A particle in a polyiamond of 33 triangles

·· ▲A ·· ▲B ·· ▲C ▼D ▲E ·· ··
▲F ▼G ▲H ▼I ▲J ▼K ▲L ▼M ▲N ▼O
▼P ▲Q ▼R ▲S ▼T ▲U ▼V ▲W ▼X ▲Y
▲Z ▼a ▲b ▼c ▲d ▼e ▲f ▼g ·· ··

These equilateral triangles of side 1 are joined along their common edges. Bound the lowest eigenvalue λ₁ of the continuum −∇² with hard walls. Which corners limit the accuracy?

Bounds are rounded outwards (lower ones down, upper ones up), and the tabulated levels μ are rounded down. Gaps come from the printed bounds.

The area is 33√3/4, so Faber–Krahn gives λ₁ ≥ 1.271. Along the three lattice directions, chord lengths ℓ are at most (5, 4, 4) in H, I, J, R, S, T and U; (4, 4, 4) in c, d and e; (5, 4, 3) in K, L, M, Q and V. Each chord costs at least π²/ℓ², |∇ψ|² is 2/3 of the three squared derivatives' sum, and no triangle, listed or not, has a smaller Σ1/ℓ² than the first, so λ₁ ≥ (2π²/3)(1/25 + 1/16 + 1/16) ≥ 1.085.

Crouzeix–Raviart functions are linear on each triangle and match only at edge midpoints. Their lowest level μ obeys μu = 16u − 4s, where s sums u over the other edges of an edge's two triangles. By Collatz–Wielandt, the largest s/u for any positive u on the 40 inner edges bounds μ from below:

edge | u | s | s/u ≤
AG | 20 | 23 + 48 = 71 | 3.550
BI | 38 | 63 + 74 = 137 | 3.606
CD | 17 | 46 + 14 = 60 | 3.530
CK | 46 | 17 + 78 + 73 = 168 | 3.653
DE | 14 | 17 + 33 = 50 | 3.572
EM | 33 | 14 + 62 + 42 = 118 | 3.576
FG | 23 | 20 + 15 + 48 = 83 | 3.609
FP | 15 | 23 + 30 = 53 | 3.534
GH | 48 | 20 + 23 + 63 + 68 = 174 | 3.625
HI | 63 | 38 + 48 + 68 + 74 = 228 | 3.620
HR | 68 | 48 + 63 + 58 + 77 = 246 | 3.618
IJ | 74 | 38 + 63 + 78 + 91 = 270 | 3.649
JK | 78 | 46 + 74 + 91 + 73 = 284 | 3.642
JT | 91 | 74 + 78 + 89 + 91 = 332 | 3.649
KL | 73 | 46 + 78 + 62 + 78 = 264 | 3.617
LM | 62 | 33 + 73 + 78 + 42 = 226 | 3.646
LV | 78 | 73 + 62 + 83 + 66 = 284 | 3.642
MN | 42 | 33 + 62 + 22 + 36 = 153 | 3.643
NO | 22 | 42 + 36 = 78 | 3.546
NX | 36 | 42 + 22 + 44 + 22 = 130 | 3.612
PQ | 30 | 15 + 58 + 36 = 109 | 3.634
QR | 58 | 68 + 30 + 36 + 77 = 211 | 3.638
Qa | 36 | 30 + 58 + 17 + 25 = 130 | 3.612
RS | 77 | 68 + 58 + 89 + 66 = 281 | 3.650
ST | 89 | 91 + 77 + 66 + 91 = 325 | 3.652
Sc | 66 | 77 + 89 + 36 + 39 = 241 | 3.652
TU | 91 | 91 + 89 + 83 + 68 = 331 | 3.638
UV | 83 | 78 + 91 + 68 + 66 = 303 | 3.651
Ue | 68 | 91 + 83 + 39 + 35 = 248 | 3.648
VW | 66 | 78 + 83 + 44 + 36 = 241 | 3.652
WX | 44 | 36 + 66 + 36 + 22 = 160 | 3.637
Wg | 36 | 66 + 44 + 20 = 130 | 3.612
XY | 22 | 36 + 44 = 80 | 3.637
Za | 17 | 36 + 25 = 61 | 3.589
ab | 25 | 36 + 17 + 36 = 89 | 3.560
bc | 36 | 66 + 25 + 39 = 130 | 3.612
cd | 39 | 66 + 36 + 39 = 141 | 3.616
de | 39 | 68 + 39 + 35 = 142 | 3.642
ef | 35 | 68 + 39 + 20 = 127 | 3.629
fg | 20 | 36 + 35 = 71 | 3.550

So μ ≥ 16 − 4×84/23 = 32/23, from CK. Liu's bound 1/λ₁ ≤ 1/μ + (0.1893h)² allows for what such functions miss on triangles of side h. With h = 1 it gives λ₁ ≥ 1.325. From above, take a continuous piecewise linear ψ with these values on the lattice with h = 1/2, where dots lie on the wall:

         ·       ·       ·   ·   ·
       ·   ·   ·   ·   ·   3   3   ·
     ·   2   ·   4   ·   7   8   5   ·   ·   ·
   ·   3   6   9  10  12  13  11   6   2   ·
 ·   3   7  11  15  17  17  15  11   5   ·
   ·   5  10  14  17  18  17  13   7   2   ·
     ·   6  10  13  15  14  12   7   ·   ·   ·
   ·   2   5   7   8   8   7   5   ·
 ·   ·   ·   ·   ·   ·   ·   ·   ·

With Σψ² = 4873 and Σψψ′ = 13041 over neighbouring pairs, λ₁ ≤ 32(14619 − 13041)/(14619 + 13041) ≤ 1.826. On finer meshes, the same two methods give:

h | edges | μ | lower | upper | gap/upper | time
1/2 | 179 | 1.5976 | 1.575 | 1.816 | 13% | 20 ms
1/4 | 754 | 1.653 | 1.646 | 1.734 | 5.1% | 40 ms
1/8 | 3092 | 1.6746 | 1.673 | 1.706 | 1.9% | 0.1 s
1/16 | 12520 | 1.683 | 1.682 | 1.696 | 0.83% | 1.2 s (also bounding λ₂ to λ₅)

The finest mesh also proves λ₂ ≥ ρ = 3.05. For a normalized trial state u of energy Λ < ρ and a field σ with div σ = −Λu, let η² = ∫|σ − ∇u|². Lehmann–Goerisch gives 1/λ₁ ≤ 1/Λ + ρη²/(Λ²(ρ − Λ)).

degree | triangles | η² | lower | upper Λ | gap/upper | time
2 | 132 | 0.024 | 1.653 | 1.7061 | 3.1% | 30 ms
4 | 132 | 0.0060 | 1.679 | 1.6931 | 0.83% | 40 ms
2 | 252, graded | 0.0033 | 1.6849 | 1.6923 | 0.44% | 30 ms
4 | 372, graded | 2.84×10⁻⁵ | 1.689313 | 1.6893774 | 0.0038% | 90 ms

At a corner of angle θ, ψ grows as r to the power 180°/θ. With degree 4 and no grading, the small triangles that touch singular corners hold these shares of η²:

corner shared by | angle | exponent | share
BCIJK | 300° | 3/5 | 63.2%
ABGHI | 300° | 3/5 | 26.4%
WXYg | 240° | 3/4 | 3.5%
EMNO | 240° | 3/4 | 2.7%
PQZa | 240° | 3/4 | 2.2%
NOXY | 240° | 3/4 | 1.5%
the other four together | – | – | 0.1%

The rest of the mesh holds 0.4%.